Order of two Bloch levels at k = (0, 0, 1) in a face-centred orthorhombic lattice with space group Fddd

A particle in the infinite continuum has H = −∇² + V, with

V = −C₁ − 0.8 C₂
C₁ = sin(x + y) sin z + cos(x − y) cos z
C₂ = sin 2x sin 2y

The coordinates are the phases bᵢ·r of the conventional cell's reciprocal basis, so ∇² = ∂x² + 0.75∂y² + 1.25∂z², with energies in units of ħ²b₁²/2m. Reciprocal vectors G = (h, j, l) have integer entries that are all even or all odd, and |G|² = h² + 0.75j² + 1.25l².

At Bloch vector k = (0, 0, 1), sector A is even under (x, y, z) → (−x, −y, −z), and odd under (x + π/2, y + π/2, −z). Sector B is odd under (−x, −y, −z) and (x + π/2, y + π/2, −z). Bound their lowest levels, E_A and E_B, and Δ = E_B − E_A.

Bounds are rounded outwards (lower ones down, upper ones up). Percentages, and bounds on Δ for this V, come from the printed numbers.

Term by term V ≥ −(1×2 + 0.8×1) = −2.8, and subdividing the cell proves V ≥ v = −2.22.

Sector A has symmetrized waves of kinetic energy 1.75, 4.25, 5.25, …, of which 13 are needed.

function | kinetic energy t | mean square
f₁ = cos(x + y) | 1.75 | 1/2
f₂ = cos 2y cos z | 4.25 | 1/4
f₃ = cos 2x cos z | 5.25 | 1/4
f₄ = cos(x + y) cos 2z | 6.75 | 1/4
f₅ = sin(x − y) sin 2z | 6.75 | 1/4
f₆ = cos(x − 3y) | 7.75 | 1/2
f₇ = sin(2x + 2y) sin z | 8.25 | 1/4
f₈ = cos(3x − y) | 9.75 | 1/2
f₉ = sin(x + 3y) sin 2z | 12.75 | 1/4
f₁₀ = cos(x − 3y) cos 2z | 12.75 | 1/4
f₁₁ = cos(3x + 3y) | 15.75 | 1/2
f₁₂ = cos(2x + 4y) cos z | 17.25 | 1/4
f₁₃ = cos(2x − 4y) cos z | 17.25 | 1/4

C₁f₁ = (1/2) f₂ + (1/2) f₃ + (1/2) f₇
C₂f₁ = −(1/4) f₁ + (1/4) f₆ + (1/4) f₈ − (1/4) f₁₁
Vf₁ = 0.2 f₁ − 0.5 f₂ − 0.5 f₃ − 0.2 f₆ − 0.5 f₇ − 0.2 f₈ + 0.2 f₁₁
C₁f₂ = (1/4) f₁ + (1/4) f₄ + (1/4) f₅ + (1/4) f₆ + (1/4) f₉ + (1/4) f₁₀
C₂f₂ = −(1/4) f₁₂ + (1/4) f₁₃
Vf₂ = −0.25 f₁ − 0.25 f₄ − 0.25 f₅ − 0.25 f₆ − 0.25 f₉ − 0.25 f₁₀ + 0.2 f₁₂ − 0.2 f₁₃

So f₁ has energy θ = 1.75 + 0.2 = 1.95, and squared couplings (after normalization) w₂ = 0.5²/2 = 0.125, w₃ = 0.5²/2 = 0.125, w₆ = 0.2² = 0.04, w₇ = 0.5²/2 = 0.125, w₈ = 0.2² = 0.04 and w₁₁ = 0.2² = 0.04. Orthogonal to f₁ and f₂, H ≥ t + v ≥ 5.25 − 2.22 = 3.03. So E = 1.744 is a lower bound if the Schur complement of H − E on f₁ and f₂ is nonnegative. Each other function lowers that by at most the product of its couplings over t + v − E, which leaves 1/2 × [[a, b], [b, c]], with
a = 0.206 − 0.125/1.286 − 0.04/3.786 − 0.125/4.286 − 0.04/5.786 − 0.04/11.786 ≥ 0.0587
c = 1.253 − 0.0625/2.786 − 0.0625/3.786 − 0.0625/8.786 − 0.04/13.286 ≥ 1.2039
|b| = |−0.25 − 0.05/3.786| ≤ 0.2633
As a > 0 and ac ≥ b², E_A ≥ 1.744. From above, f₁ + u f₂ has energy (1.95 − 0.5 u + 2.125 u²)/(1 + 0.5 u²), and u = 0.21 gives E_A ≤ 1.897.

Sector B starts at t = 1.25, 1.75, 4.25, …, of which eleven are needed.

function | t | mean square
g₁ = sin z | 1.25 | 1/2
g₂ = sin(x + y) | 1.75 | 1/2
g₃ = sin 2y cos z | 4.25 | 1/4
g₄ = sin 2x cos z | 5.25 | 1/4
g₅ = sin(x + y) cos 2z | 6.75 | 1/4
g₆ = cos(x − y) sin 2z | 6.75 | 1/4
g₇ = sin(x − 3y) | 7.75 | 1/2
g₈ = cos(2x + 2y) sin z | 8.25 | 1/4
g₉ = cos(2x − 2y) sin z | 8.25 | 1/4
g₁₀ = sin(3x − y) | 9.75 | 1/2
g₁₁ = sin(3x + 3y) | 15.75 | 1/2

C₁g₁ = (1/2) g₂ − (1/2) g₅ + (1/2) g₆
C₂g₁ = −(1/2) g₈ + (1/2) g₉
Vg₁ = −0.5 g₂ + 0.5 g₅ − 0.5 g₆ + 0.4 g₈ − 0.4 g₉
C₁g₂ = (1/2) g₁ + (1/2) g₃ + (1/2) g₄ − (1/2) g₈
C₂g₂ = (1/4) g₂ − (1/4) g₇ + (1/4) g₁₀ − (1/4) g₁₁
Vg₂ = −0.5 g₁ − 0.2 g₂ − 0.5 g₃ − 0.5 g₄ + 0.2 g₇ + 0.5 g₈ − 0.2 g₁₀ + 0.2 g₁₁

Here θ = 1.25, and w₂ = 0.5² = 0.25, w₅ = 0.5²/2 = 0.125, w₆ = 0.5²/2 = 0.125, w₈ = 0.4²/2 = 0.08 and w₉ = 0.4²/2 = 0.08. Keeping g₁ and g₂, with E = 0.72 below 4.25 − 2.22:
a = 0.53 − 0.25/3.81 − 0.16/5.31 ≥ 0.434
c = 0.83 − 0.125/1.31 − 0.125/2.31 − 0.04/4.81 − 0.125/5.31 − 0.04/6.81 − 0.04/12.81 ≥ 0.639
|b| = |−0.5 − 0.1/5.31| ≤ 0.519
As a > 0 and ac ≥ b², E_B ≥ 0.72. From above, g₁ + u g₂ has energy (1.25 − u + 1.55 u²)/(1 + u²), and u = 0.74 gives E_B ≤ 0.88.

So far −1.177 ≤ Δ ≤ −0.864, which already puts B lower. Now let P project on a sector's n functions of least kinetic energy, listed above or not. Ritz's upper bound ignores the rest. Schur's lower bound keeps the couplings to them, but lowers V to −2.22 among them. Aronszajn's lowers W = V + 2.22 ≥ 0 to WP(PWP)⁻¹PW, and also bounds the second level, which Temple's inequality needs.

sector | n | Ritz (upper) | Schur | Aronszajn | Temple | (upper − best lower)/splitting | time
A | 1 | 1.95 | 1.55 | 1.59 | 0.42 | 35% | 5 ms
A | 3 | 1.861 | 1.800 | 1.802 | 1.727 | 5.7% | 5 ms
A | 8 | 1.831 | 1.817 | 1.817 | 1.785 | 1.3% | 5 ms
A | 20 | 1.82041 | 1.82026 | 1.82026 | 1.81933 | 0.014% | 6 ms
A | 44 | 1.8202792 | 1.8202770 | 1.8202770 | 1.8202524 | 0.00021% | 10 ms
B | 1 | 1.25 | −0.61 | −0.51 | −19.10 | 169% | 4 ms
B | 3 | 0.87 | 0.74 | 0.75 | 0.29 | 12% | 3 ms
B | 7 | 0.821 | 0.766 | 0.769 | 0.518 | 5.0% | 4 ms
B | 17 | 0.7827 | 0.7807 | 0.7807 | 0.7589 | 0.19% | 5 ms
B | 38 | 0.780997 | 0.780983 | 0.780983 | 0.780652 | 0.0013% | 7 ms

Hence −1.0392962 ≤ Δ ≤ −1.0392800, and B is lower. Among all the levels at this k (uncertified), E_A is shared by bands 5 and 6 and E_B is shared by bands 1 and 2.

First-order perturbation theory gives Δ = −0.7. Second order gives 1.95 − 0.125/2.5 − 0.125/3.5 − 0.04/6 − 0.125/6.5 − 0.04/8 − 0.04/14 ≈ 1.83053 for A, which is provably too high, by about 0.99% of |Δ|. For B it gives 1.25 − 0.25/0.5 − 0.25/5.5 − 0.16/7 ≈ 0.68169, which is provably too low, by about 9.6% of |Δ|.

With λV in place of V, the two unrounded second-order sums predict Δ ≈ −0.5 − 0.2 λ − 0.4488 λ².

λ | predicted | certified Δ
−1 | −0.749 | [−0.511, −0.510]
0.25 | −0.578 | [−0.580, −0.579]
0.5 | −0.712 | [−0.711, −0.710]
1 | −1.15 | [−1.04, −1.03]
2 | −2.70 | [−1.72, −1.71]
4 | −8.48 | [−2.92, −2.91]